Density-matrix conditions for benzocyclobutadiene in the Hubbard model

The molecule is C₈H₆, with the SMILES C1=Cc2ccccc21. Its eight carbons, numbered in that order, have one π orbital each, and the nine bonds are 1–2–…–8, 1–8 and 3–8. The Hamiltonian is H = −t Σ hᵢⱼ + U Σ nᵢ↑nᵢ↓, where hᵢⱼ = Σσ (c†ᵢσ cⱼσ + h.c.) hops along a bond. Here t = 1 and U = 1.5, so energies are in units of t.

We bound E₀, the lowest energy of this finite lattice model with eight π electrons and any spin, by minimizing ⟨H⟩ under conditions that every two-electron density matrix obeys. The dual solutions are verified in interval arithmetic.

Bounds are rounded outwards (lower ones down, upper ones up, after a tiny safety margin that can shift even round values). Gaps, gains and their percentages come from the printed numbers.

The Hückel levels are ±2.356, ±1.477, ±1.095 and ±0.262, so eight free electrons close a shell below a gap of 0.524. The best determinant found, which breaks spin symmetry with |n↑ − n↓| up to 0.43, gives E₀ ≤ −7.4028 and a Lanczos vector of spin 0 over 4900 determinants gives E₀ ≤ −7.7590, a correlation energy of 0.3562.

Averaged over spin rotations and the symmetry (1↔2, 3↔8, 4↔7, 5↔6), the one- and two-electron density matrices have 580 distinct entries, which fix ⟨H⟩ and are tied by ⟨Σnᵢ⟩ = 8 and ⟨c†c(Σnᵢ − 8)⟩ = 0. Condition D asks for ⟨A†A⟩ ≥ 0 for every combination A of products cc, which gives blocks of 36 singlet and 28 triplet pairs. Alone, it lets all 28 electron pairs take the ground state of two electrons with the one-body terms divided by 7. That energy is at least −0.6063 for a singlet and −0.5476 for a triplet, so E₀ ≥ 28×(−0.6063) = −16.9764. This puts 7.19 electrons in one orbital.

Q does the same for c†c†, and G for c†c less a constant, with 64 charge and 64 spin operators. T1 and T2 ask for ⟨A†A + AA†⟩ ≥ 0 with A made of ccc or of c†cc, in which three-electron terms cancel; T2 has 512 spin-½ and 224 spin-3/2 operators. Symmetry splits the blocks further.

conditions | largest block | seconds | E₀ ≥ | gap/correlation energy
DQ | 20 | 0.6 | −8.446 | 193%
DG | 32 | 1.4 | −7.8473 | 25%
DQG | 32 | 1.8 | −7.8253 | 19%
DQG + T1 | 84 | 5.8 | −7.7792 | 5.7%
DQG + T2 terms within a bond | 32 | 2.0 | −7.8253 | 19%
DQG + T2 terms on any two atoms | 88 | 3.1 | −7.8110 | 15%
DQG + T1 + T2 | 256 | 43 | −7.7679 | 2.5%

The optima found violate the missing conditions by these lowest eigenvalues, for A with a unit vector of coefficients over distinct products of spin orbitals.

optimum | Q (singlet, triplet) | G (charge, spin) | T1 (spin ½, 3/2) | T2 (spin ½, 3/2)
D | −2.8, −2.8 | −4.2, −22 | −2.9, −2.9 | −22, −22
DQ | imposed | −0.24, −0.24 | −0.069, −0.028 | −0.30, −0.23
DG | −0.037, −0.0049 | imposed | −0.037, −0.010 | −0.044, −0.014
DQG | imposed | imposed | −0.0082, −0.0062 | −0.012, −0.0080
DQG + T1 | imposed | imposed | imposed | −0.0024, −0.0023

A most violated T2 operator at the DQG optimum has 1%, 36% and 63% of its weight on one, two and three atoms. Of the 0.0574 that T1 and T2 gain together, T1 alone brings 80% and T2 within bonds 0%. Taking one block out of DQG lowers its unrounded bound by 0.129 for G's spin block, 0.051 for G's charge block, 0.015 for D's singlets and 0.015 for Q's singlets, and by under 0.001 for D's triplets or Q's triplets. Some of the uncertified optimal moments compare with the symmetry-averaged trial state's as follows.

moment | DQ | DQG | all five | trial state
⟨n₁↑n₁↓⟩ | 0.107 | 0.156 | 0.163 | 0.164
⟨n₃↑n₃↓⟩ | 0.115 | 0.182 | 0.194 | 0.197
⟨n₄↑n₄↓⟩ | 0.116 | 0.185 | 0.193 | 0.195
⟨n₅↑n₅↓⟩ | 0.115 | 0.183 | 0.193 | 0.195
⟨h₁₂⟩ | 1.698 | 1.569 | 1.607 | 1.619
⟨h₁₈⟩ | 0.400 | 0.514 | 0.485 | 0.476
⟨h₃₄⟩ | 1.387 | 1.362 | 1.387 | 1.393
⟨h₃₈⟩ | 1.017 | 1.011 | 1.028 | 1.033
⟨h₄₅⟩ | 1.063 | 1.121 | 1.112 | 1.111
⟨S₁·S₂⟩ | −0.719 | −0.412 | −0.419 | −0.422
⟨S₁·S₈⟩ | −0.046 | −0.074 | −0.059 | −0.057
⟨S₃·S₄⟩ | −0.492 | −0.265 | −0.264 | −0.264
⟨S₃·S₈⟩ | −0.274 | −0.155 | −0.151 | −0.149
natural occupation 3 | 1.946 | 1.955 | 1.960 | 1.962
natural occupation 4 | 1.922 | 1.809 | 1.844 | 1.855
natural occupation 5 | 0.078 | 0.191 | 0.155 | 0.145
natural occupation 6 | 0.054 | 0.045 | 0.040 | 0.038

As U varies, the first three rungs give these lower bounds.

U | best determinant | trial spin | E₀ ≤ | DQ | DG | DQG | last gap/correlation energy
−4 | −20.065 | 0 | −20.920 | −112.001 | −21.315 | −21.254 | 39%
1 | −8.381 | 0 | −8.550 | −8.942 | −8.590 | −8.579 | 17%
2 | −6.519 | 0 | −7.047 | −8.028 | −7.199 | −7.166 | 23%
4 | −4.065 | 0 | −4.920 | −6.815 | −5.316 | −5.258 | 40%
8 | −2.189 | 0 | −2.868 | −5.388 | −3.391 | −3.337 | 69%
16 | −1.117 | 0 | −1.515 | −3.916 | −1.925 | −1.895 | 95%